Barta's bound for the XXZ model on an 18-site fragment of the honeycomb lattice

For 18 spins 1/2, H = Σ (SᵢˣSⱼˣ + SᵢʸSⱼʸ + 2 SᵢᶻSⱼᶻ) over 19 bonds: 1–2, 2–3, 3–5, 4–5, 4–7, 5–8, 6–9, 7–10, 8–9, 8–11, 9–12, 10–11, 10–13, 11–14, 12–15, 14–15, 14–16, 16–17, 17–18. Bound the lowest energy E with total Sᶻ = 0, and the step from E to the lowest energy with Sᶻ = 1.

Bounds are rounded outwards (lower ones down, upper ones up) unless marked “about”, and the stars' minima are rounded down. Errors and the step's range come from the printed bounds.

Rotating the sublattice {1,3,4,6,8,10,12,14,17} by π about z (Marshall) makes every exchange element −1/2, so E ≥ min Hψ/ψ for any ψ > 0 on the 48,620 configurations with 9 spins down. If a counts antiparallel bonds, ψ = 1 has Hψ/ψ = 9.5 − 1.5a. As a is at most 19 and averages 19×2×9×9/(18×17) = 171/17, −19 ≤ E ≤ −5.588.

Take ψ = tᵃ with t = 1.53. Exchanging an antiparallel bond's spins adds −½t^(the change in a) to the diagonal energy. The worst configuration at each a:
a | configurations | down spins of the worst | Hψ/ψ
19 | 2 | {1,3,4,6,8,10,12,14,17} | −9.5 − ½(2t⁻¹ + 6t⁻² + 6t⁻³ + 5t⁻⁴) ≥ −12.729
18 | 4 | {2,3,4,6,8,10,12,14,17} | −8.5 − ½(t + 2t⁻¹ + 5t⁻² + 5t⁻³ + 5t⁻⁴) ≥ −12.141
17 | 48 | {1,3,6,7,8,10,12,14,17} | −7.5 − ½(t² + 1 + 3t⁻¹ + 6t⁻² + 3t⁻³ + 3t⁻⁴) ≥ −12.125
16 | 140 | {1,4,5,6,8,10,12,14,17} | −6.5 − ½(t³ + t + 1 + t⁻¹ + 6t⁻² + 4t⁻³ + 2t⁻⁴) ≥ −11.906
15 | 628 | {1,3,4,6,10,11,12,14,17} | −5.5 − ½(t⁴ + 2 + 8t⁻¹ + 4t⁻²) ≥ −12.709
14 | 1712 | {2,3,4,6,10,11,12,14,17} | −4.5 − ½(t⁴ + 2t + 2 + 6t⁻¹ + 3t⁻²) ≥ −12.372
13 | 3600 | {1,3,6,7,10,11,12,14,17} | −3.5 − ½(t⁴ + 2t² + t + 1 + 5t⁻¹ + 3t⁻²) ≥ −12.121
12 | 6088 | {2,3,6,7,10,11,12,14,17} | −2.5 − ½(t⁴ + t³ + 2t² + t + 1 + 4t⁻¹ + 2t⁻²) ≥ −12.371
11 | 8156 | {1,5,7,8,9,12,13,16,17} | −1.5 − ½(t⁴ + t³ + 2t² + 3t + 1 + 2t⁻¹ + t⁻²) ≥ −12.034
10 | 8772 | {2,3,6,7,10,11,14,15,17} | −0.5 − ½(t⁴ + t³ + 4t² + 2t + t⁻¹ + t⁻²) ≥ −11.783
9 | 8024 | {1,4,5,8,9,12,13,16,17} | 0.5 − ½(t⁴ + 2t³ + 4t² + 2t) ≥ −12.034
8 | 5836 | {2…6,13,14,15,16} | 1.5 − ½(2t⁴ + 5t² + t) ≥ −10.598
7 | 3404 | {2…7,14,15,16} | 2.5 − ½(2t⁴ + t³ + 3t² + t) ≥ −9.047
6 | 1592 | {2,3,6,7,9,10,12,13,15} | 3.5 − ½(2t⁴ + 2t³ + t² + t) ≥ −7.497
5 | 496 | {1,2,3,10…15} | 4.5 − ½(t⁴ + 4t³) ≥ −5.404
4 | 96 | {1,2,6,8,9,11,12,14,15} | 5.5 − ½(2t⁴ + t³ + t²) ≥ −2.942
3 | 22 | {1…5,7,8,10,11} | 6.5 − ½(2t⁴ + t²) ≥ −0.151
So E ≥ −12.729. Raising t worsens the row a = 15, and lowering it a = 19. Numerically, those values of a hold 9.2% and 40% of the true state's weight.

For comparison, a star of d bonds with Sᶻ = m has its lowest level at −Δ/4 − ½√((d+1)²/4 + (Δ² − 1)m²) if |m| ≤ (d − 1)/2, where Δ = 2 is the zz coupling. Its polarized states, at Δd/4, lie higher. H is the sum of the stars of 1, 2 and 3 bonds around {1,3,4,6,8,10,12,14,17}, with the minima −0.5 − 2/4, −0.5 − ½√(1.5² + 3×0.5²) and −0.5 − ½√(2² + 3×1²), so E ≥ −2×1 − 4×1.367 − 3×1.823 = −12.937.

The eigenvector certifies −11.39599 ≤ E ≤ −11.39598. Barta's and Rayleigh's bounds, each optimized, with parameters counted after symmetry and errors relative to that upper end:
  tᵃ (1 parameter, 0.1 s): −12.719 (12%) and −10.625 (6.8%)
  a factor per bond (10 parameters, 0.3 s): −12.251 (7.5%) and −10.870 (4.6%)
  + pairs at distance 2 (23 parameters, 0.9 s): −12.004 (5.3%) and −10.964 (3.8%)
  + all pairs (72 parameters, 11 s): −11.598 (1.8%) and −11.332 (0.56%)
Rayleigh's best t is about 2.379, and at its unrounded value Barta's bound is about −46.5.

With 8 spins down, such functions give [−11.114, −10.694]. So by them alone the step lies between −11.114 + 11.332 = 0.218 and −10.694 + 11.598 = 0.904. That sector's eigenvector certifies [−10.75615, −10.75614], and the two eigenvectors narrow the difference to [0.63983, 0.63985].